Weighted clusters for the spin-1 bilinear-biquadratic model on the pendant-spin star lattice, J = (−1, −1, −1), b = 2

Spins 1 sit on the infinite star lattice with one extra site hanging from every site. Its 2D cell has twelve sites (A1 to A6, B1 to B6), and A6(0,−1) is A6 shifted by (0,−1) cells. Each cell's 15 bonds form three symmetry classes:
class 1, J₁ = −1: A1–A2, A1–A4, A2–A4, A3–A5, A3–A6, A5–A6 (making triangles)
class 2, J₂ = −1: A1–A6(0,−1), A2–A3, A4–A5(−1,0) (making dimers)
class 3, J₃ = −1: A1–B3, A2–B1, A3–B2, A4–B4, A5–B5, A6–B6 (to the pendant sites, making dimers)
H = Σ J [Sᵢ·Sⱼ + b (Sᵢ·Sⱼ)²] counts each bond once, with b = 2 and ħ = 1. Bound the ground-state energy per site, e.

Bounds are rounded outwards (lower ones down, upper ones up), and a tiny safety margin can shift even round values. Unless stated otherwise, gaps and percentages come from the printed numbers.

Let c₁, c₂, c₃ be the means of ⟨S·S⟩ over each class and q₁, q₂, q₃ those of ⟨(S·S)²⟩ over each class. Then e = −0.5 c₁ − 0.25 c₂ − 0.5 c₃ − q₁ − 0.5 q₂ − q₃. One bond has S·S = −2, −1, 1 at total spin 0, 1, 2, with levels −6, −1, −3. Term by term, e ≥ −(5/4) × 6 = −7.5000.

Any state bounds e from above. These repeat a unit along the given cell vectors, perhaps with commuting or disjoint gates on top, so that interval arithmetic can evaluate them on the infinite lattice.
optimized unit | repeated by | e ≤
twelve unentangled spins | (1,0) (0,1) | −5 + 10⁻⁶
two 6-site clusters | (1,0) (0,1) | −5.3239
two 6-site clusters joined by three 3-site gates | (1,0) (0,1) | −5.3638

For Anderson's cluster bound, spread one cell's total couplings, −6 for c₁, −3 for c₂, −6 for c₃, −12 for q₁, −6 for q₂ and −12 for q₃, over the matching terms in a cluster, to make an operator W. Averaged over its symmetry copies, ⟨W⟩ = 12e in the ground state, so e ≥ λ/12 for its lowest eigenvalue λ. The weights can be tuned, and other terms added with weights that cancel over equivalent places, since neither changes that average. These are five of 24 clusters tried with tuned weights, each the best trade-off of bound and simplicity in its size range, except IV, picked as a weaker contrast:
I, A1 with its four neighbours: A1, A6(0,−1), B3, A2, A4
II, A1 with its four neighbours and one further site: A1, A6(0,−1), B3, B6(0,−1), A2, A4
III, a class-2 bond with its six neighbours: A1, A6(0,−1), B3, B6(0,−1), A2, A4, A3(0,−1), A5(0,−1)
IV, B1 with its one neighbour and six further sites: B1, A2, A1, A4, A5(−1,0), A6(0,−1), A5(0,−1), A6(−1,0)
V, A1 with its four neighbours and five further sites: A1, A6(0,−1), B3, B6(0,−1), A2, A4, B1, B4, A3, A5(−1,0)

The table has certified lower bounds on e, with the number of free weights in brackets. The gap is from a row's best bound to the best trial state's energy, relative to 2.0305, that state's depth below the infinite-temperature energy −10/3.
cluster | sites | bonds by class | equal weights | tuned weights | added pair terms | added four-site terms | gap | seconds
I | 5 | 3+1+1 | −5.8296 | −5.6283 (2) | none free | none free | 13% | 0.2
II | 6 | 3+1+2 | −5.8904 | −5.6166 (4) | −5.6101 (6) | none free | 12% | 0.3
III | 8 | 6+1+2 | −5.8104 | −5.5405 (2) | none free | none free | 8.7% | 0.7
IV | 8 | 5+2+1 | −6.2071 | −5.9795 (4) | −5.9758 (8) | −5.9758 (9) | 30% | 1
V | 10 | 3+3+4 | −5.5811 | −5.4828 (8) | −5.4552 (28) | not run | 4.5% | 35
On V, tuned weights close 45% of the gap from −5.5811 and added pair terms 13%. The 6 sites of II beat the 8 of IV by 0.3657.

Number the sites of V from 1 to 10. Each row's terms share its weight evenly.
for | terms | equal weight | mean in a ground state of that W | tuned weight
c₁ | 1–5, 1–6 | −4 | −0.397 | −5
c₁ | 5–6 | −2 | −0.372 | −1
c₂ | 1–2 | −1 | −0.080 | −2.5
c₂ | 5–9, 6–10 | −2 | −0.372 | −0.5
c₃ | 1–3 | −1.5 | −0.857 | −0.5
c₃ | 2–4 | −1.5 | −1.879 | −0.3
c₃ | 5–7, 6–8 | −3 | −0.680 | −5.2
q₁ | 1–5, 1–6 | −8 | 2.310 | −9.3
q₁ | 5–6 | −4 | 2.297 | −2.7
q₂ | 1–2 | −2 | 1.651 | −3.8
q₂ | 5–9, 6–10 | −4 | 2.319 | −2.2
q₃ | 1–3 | −3 | 2.827 | −3
q₃ | 2–4 | −3 | 3.878 | −0.7
q₃ | 5–7, 6–8 | −6 | 2.652 | −8.3
Equal weights let q₃ be 2.652 on 5–7 but 3.878 on the equivalent 2–4. Tuning gives these two terms the weights −4.2 and −0.70, and both means become 2.895 in a mixture of the tuned W's lowest states. For total Sᶻ = 0, 1, 2, 3, 4, W's lowest levels are −65.7946, −65.5128, −65.5128, −64.5741, −64.5741, and no other sector goes below the least of them. With these rounded weights, interval Cholesky factorization proves W ≥ −65.7947, so e ≥ −5.4829. The table's −5.4828 comes from a separate certificate, with the weights tuned to seven decimals.

That optimum still tells apart operators that the lattice makes equivalent. Added terms equalize the sets (a), (b) and (c) in turn, each the best of up to four tried, using five of the 20 further free weights.
set | added terms | mean just before its turn | weight
(a) | (S·S)² on 2–9, 2–10 | 2.051 | −0.2
(a) | (S·S)² on 9–10 | 2.709 | 0.2
(b) | (S·S)² on 1–4 | 1.906 | −2.8
(b) | (S·S)² on 2–3 | 2.093 | 1.1
(b) | (S·S)² on 7–9, 8–10 | 2.141 | 1.7
(c) | S·S on 1–4 | −0.107 | −2.1
(c) | S·S on 2–3 | −0.058 | 1.2
(c) | S·S on 7–9, 8–10 | −0.039 | 0.9
The 14 earlier weights are now −5.9, −0.1, −0.9, −2.1, 0.9, 0.6, −7.5, −10.1, −1.9, −2.3, −3.7, −1.9, 0.1, −10.2. With this rounding, W ≥ −65.5580, so e ≥ −5.4632, a gain of 0.0197. With unrounded weights, the three steps bring 38.6%, 37.7% and 23.7% of the gain. The table's −5.4552 comes from a separate certificate, with all 28 free weights tuned to seven decimals.

The best lower bound is the table's entry for V with added pair terms, whose certificate isn't printed. So −5.4552 ≤ e ≤ −5.3638, which is 0.3638 to 0.4552 below the unentangled state's −5. Diagonalizing 12 sites with periods (1,0) (0,1) gives an uncertified −5.4452.
uncertified mean | optimum of cluster V | best trial state | difference × coefficient in e
c₁ | −0.2953 | −0.2811 | −0.0071
c₂ | −0.2669 | −0.2237 | −0.0108
c₃ | −0.9107 | −0.9315 | 0.0104
q₁ | 2.1759 | 2.1324 | 0.0435
q₂ | 2.1138 | 1.9684 | 0.0727
q₃ | 2.8920 | 2.9095 | −0.0175
The last column adds up to 0.0912, which differs from cluster V's gap of 0.0914 owing to rounding.

Retuning cluster III, without added terms, at other values of b gives these bounds, beside some of its uncertified means:
b | e ≥ | q₁ | q₂ | q₃
0.5 | −1.8751 | 1.00 | 1.00 | 1.00
1 | −2.5001 | 1.79 | 1.79 | 1.79
1.5 | −3.9942 | 2.36 | 2.14 | 2.69
2.5 | −7.1080 | 2.27 | 2.07 | 3.00
3 | −8.6874 | 2.23 | 2.06 | 3.08
4 | −11.8652 | 2.17 | 2.04 | 3.18
Used as a trial state at another b, the original ground state has energy e + (−0.5 q₁ − 0.25 q₂ − 0.5 q₃)(b − 2), which can't be below that row's bound. Since e ≤ −5.3638, b = 4 gives 0.5 q₁ + 0.25 q₂ + 0.5 q₃ ≤ (−11.8652 + 5.3638)/(−2) ≤ 3.251 and b = 1 gives 0.5 q₁ + 0.25 q₂ + 0.5 q₃ ≥ (−2.5001 + 5.3638)/1 ≥ 2.863.